Intermediate Hamiltonians for the cut-off Coulomb potential in two dimensions

In the continuum in two dimensions, H = −½∇² + V(r) in atomic units, with V(r) = −1/(r + 20). Bound the lowest level E with |m| = 1 and with |m| = 2, by splitting off a solvable Coulomb Hamiltonian H₀ and projecting the rest on N functions. Errors, in brackets, are relative to the binding energy.

Bounds are rounded outwards (lower ones down, upper ones up), and the Sturmians' κ and Z in the safe direction. Errors come from the printed numbers; those marked "under" are worst cases, rounded up.

Write H = H₀ + W with W > 0. By Cauchy–Schwarz, W ≥ Σ|i⟩(B⁻¹)ᵢⱼ⟨j| for any N functions, where Bᵢⱼ = ⟨i|1/W|j⟩. Bazley takes H₀'s lowest eigenstates, so the levels are bounded below by those of an N×N matrix, but capped at the first level of H₀ that is left out. Ritz's upper bound uses ⟨i|W|j⟩ in place of B⁻¹. Integrals and eigenvalues are enclosed in interval arithmetic, and errors are measured from the middle of a validated node count's interval. The tables give that matrix's lowest eigenvalue, the cap, and the resulting bounds.

For |m| = 1, −0.0218594182 < E < −0.0218594181, and the next level is between −0.0144320 and −0.0144319. The base potential −1/r leaves W = 20/(r(20 + r)), with 1/W = r + 0.05r². H₀'s levels begin −2/9, −0.08 and −2/49, and its first two reduced radial functions are r^(3/2) e^(−2r/3) and (1 − 4r/15)r^(3/2) e^(−2r/5). In the first, ⟨1/W⟩ = 57/16 = 3.5625, whose inverse 0.280702 replaces ⟨W⟩ ≈ 0.400790. For N = 2, with normalized functions, B ≈ [[3.56250, −1.62367], [−1.62367, 13.6875]] and B⁻¹ ≈ [[0.296745, 0.0352012], [0.0352012, 0.0772351]].
N | matrix's lowest | cap | lower | Ritz | lower, next level
1 | 0.05848 | −0.08 | −0.0800 (266%) | 0.179 (919%) | −0.0800 (454%)
2 | −0.01639 | −2/49 | −0.0409 (87%) | −0.0109 (50%) | −0.0409 (183%)
3 | −0.0218079 | −2/81 | −0.0247 (13%) | −0.02147 (1.8%) | −0.0247 (71%)
4 | −0.0218737 | −2/121 | −0.021874 (0.067%) | −0.021846 (0.061%) | −0.0166 (15%)
6 | −0.0218731 | −2/225 | −0.021874 (0.067%) | −0.021848 (0.052%) | −0.014443 (0.077%)
The cap sets the lower bound on E at N = 1, 2 and 3.

The deeper base −1.5/r, tuned for N = 6, has the levels −0.5, −0.18 and −9/98. In its lowest state, ⟨1/W⟩ ≈ 1.439193, whose inverse 0.694834 replaces ⟨W⟩ ≈ 0.954455. For N = 2, with normalized functions, B ≈ [[1.439193, −0.5849320], [−0.5849320, 4.821965]] and B⁻¹ ≈ [[0.730867, 0.0886584], [0.0886584, 0.218139]].
N | matrix's lowest | cap | lower | Ritz | lower, next level
1 | 0.1948 | −0.18 | −0.180 (723%) | 0.455 (2180%) | −0.180 (1150%)
2 | 0.00356 | −9/98 | −0.0919 (320%) | 0.0159 (173%) | −0.0919 (537%)
3 | −0.01876 | −1/18 | −0.0556 (154%) | −0.0169 (23%) | −0.0556 (285%)
4 | −0.021714 | −9/242 | −0.0372 (70%) | −0.02154 (1.5%) | −0.0372 (158%)
6 | −0.02186465 | −0.02 | −0.0218647 (0.024%) | −0.0218545 (0.022%) | −0.0200 (39%)
The cap sets the lower bound on E at N = 1, 2, 3 and 4.

Bound Coulomb states are not complete, but the Sturmians Sₙ, which are r^(3/2) e^(−κr) times Laguerre polynomials orthonormal in the weight 1/r, are. With a base −Z/r, they make H₀ + ½κ² diagonal, with entries κ(n + 1.5) − Z for n = 0, 1, …. Projecting W on Sₙ/r then proves E ≥ −½κ² if that diagonal plus B⁻¹ is positive, and no omitted entry is negative. Any Z ≥ 1 keeps W positive, and Z is taken about as large as the omitted entries allow. The Ritz column uses its own κ, at which −½κ² is its result, with a safety margin of 0.00002%. For N = 1, κ = 0.4 and Z = 1 give the entries −0.4 and 0, and B⁻¹ ≈ 0.842105 lifts the first to 0.44. For N = 2, κ = 0.286 and Z = 1 give the entries −0.571, −0.285 and 0.001. Then B ≈ [[1.262238, −0.1514030], [−0.1514030, 1.437063]], and the sum [[0.231384, 0.0845358], [0.0845358, 0.419770]] has determinant 0.090.
N | κ | Z | lower | Sturmian Ritz | time
1 | 0.4 | 1 | −0.0800 (266%) | −0.0165 (25%) | 30 ms
2 | 0.286 | 1 | −0.0409 (87%) | −0.02123 (2.9%) | 80 ms
3 | 0.223 | 1 | −0.0249 (14%) | −0.021840 (0.089%) | 0.1 s
4 | 0.2090904994 | 1.14 | −0.02185941847 (1.5×10⁻⁶%) | −0.021859393 (0.00012%) | 0.5 s
From below, four Sturmians beat the best result with six bound states.

For |m| = 2, −0.0164030874 < E < −0.0164030872, and the next level is between −0.01155633 and −0.01155632. With the base −1/r, H₀'s levels begin −0.08, −2/49 and −2/81, and its first two reduced radial functions are r^(5/2) e^(−2r/5) and (1 − 4r/35)r^(5/2) e^(−2r/7). In the first, ⟨1/W⟩ = 345/32 = 10.78125, whose inverse 0.0927536 replaces ⟨W⟩ ≈ 0.123208. For N = 2, with normalized functions, B ≈ [[10.78125, −5.118055], [−5.118055, 32.11875]] and B⁻¹ ≈ [[0.100344, 0.0159896], [0.0159896, 0.0336824]].
N | matrix's lowest | cap | lower | Ritz | lower, next level
1 | 0.01275 | −2/49 | −0.0409 (149%) | 0.0433 (364%) | −0.0409 (254%)
2 | −0.01448 | −2/81 | −0.0247 (51%) | −0.0120 (27%) | −0.0247 (114%)
3 | −0.016402836 | −2/121 | −0.01653 (0.77%) | −0.016318 (0.52%) | −0.0166 (44%)
4 | −0.016404104 | −2/169 | −0.0164042 (0.0068%) | −0.01640218 (0.0055%) | −0.01184 (2.5%)
6 | −0.016403592 | −2/289 | −0.01640360 (0.0031%) | −0.01640272 (0.0022%) | −0.0115576 (0.011%)
The cap sets the lower bound on E at N = 1, 2 and 3.

The deeper base −1.5/r, tuned for N = 6, has the levels −0.18, −9/98 and −1/18. In its lowest state, ⟨1/W⟩ ≈ 3.91738, whose inverse 0.255273 replaces ⟨W⟩ ≈ 0.319745. For N = 2, with normalized functions, B ≈ [[3.917381, −1.553097], [−1.553097, 9.850230]] and B⁻¹ ≈ [[0.272294, 0.0429329], [0.0429329, 0.108290]].
N | matrix's lowest | cap | lower | Ritz | lower, next level
1 | 0.07527 | −9/98 | −0.0919 (460%) | 0.140 (953%) | −0.0919 (695%)
2 | −0.00291 | −1/18 | −0.0556 (239%) | 0.0035 (121%) | −0.0556 (381%)
3 | −0.01462 | −9/242 | −0.0372 (127%) | −0.0135 (18%) | −0.0372 (222%)
4 | −0.0163158 | −9/338 | −0.0267 (63%) | −0.01622 (1.1%) | −0.0267 (131%)
6 | −0.0164031323 | −9/578 | −0.016403133 (0.00028%) | −0.016403039 (0.00029%) | −0.0156 (35%)
The cap sets the lower bound on E at N = 1, 2, 3 and 4.

With Sturmians, the entries are κ(n + 2.5) − Z. For N = 1, κ = 0.286 and Z = 1 give the entries −0.285 and 0.001, and B⁻¹ ≈ 0.695864 lifts the first to 0.41. For N = 2, κ = 0.223 and Z = 1 give the entries −0.4425, −0.2195 and 0.0035. Then B ≈ [[1.56054, −0.250680], [−0.250680, 1.78475]], and the sum [[0.213096, 0.0920828], [0.0920828, 0.353736]] has determinant 0.067.
N | κ | Z | lower | Sturmian Ritz | time
1 | 0.286 | 1 | −0.0409 (149%) | −0.0134 (18%) | 30 ms
2 | 0.223 | 1 | −0.0249 (52%) | −0.01609 (1.9%) | 70 ms
3 | 0.18182 | 1 | −0.01653 (0.77%) | −0.0163962 (0.042%) | 0.1 s
4 | 0.1811247488 | 1.17 | −0.01640308732 (under 8×10⁻⁷%) | −0.0164030839 (0.000021%) | 0.4 s
From below, four Sturmians beat the best result with six bound states.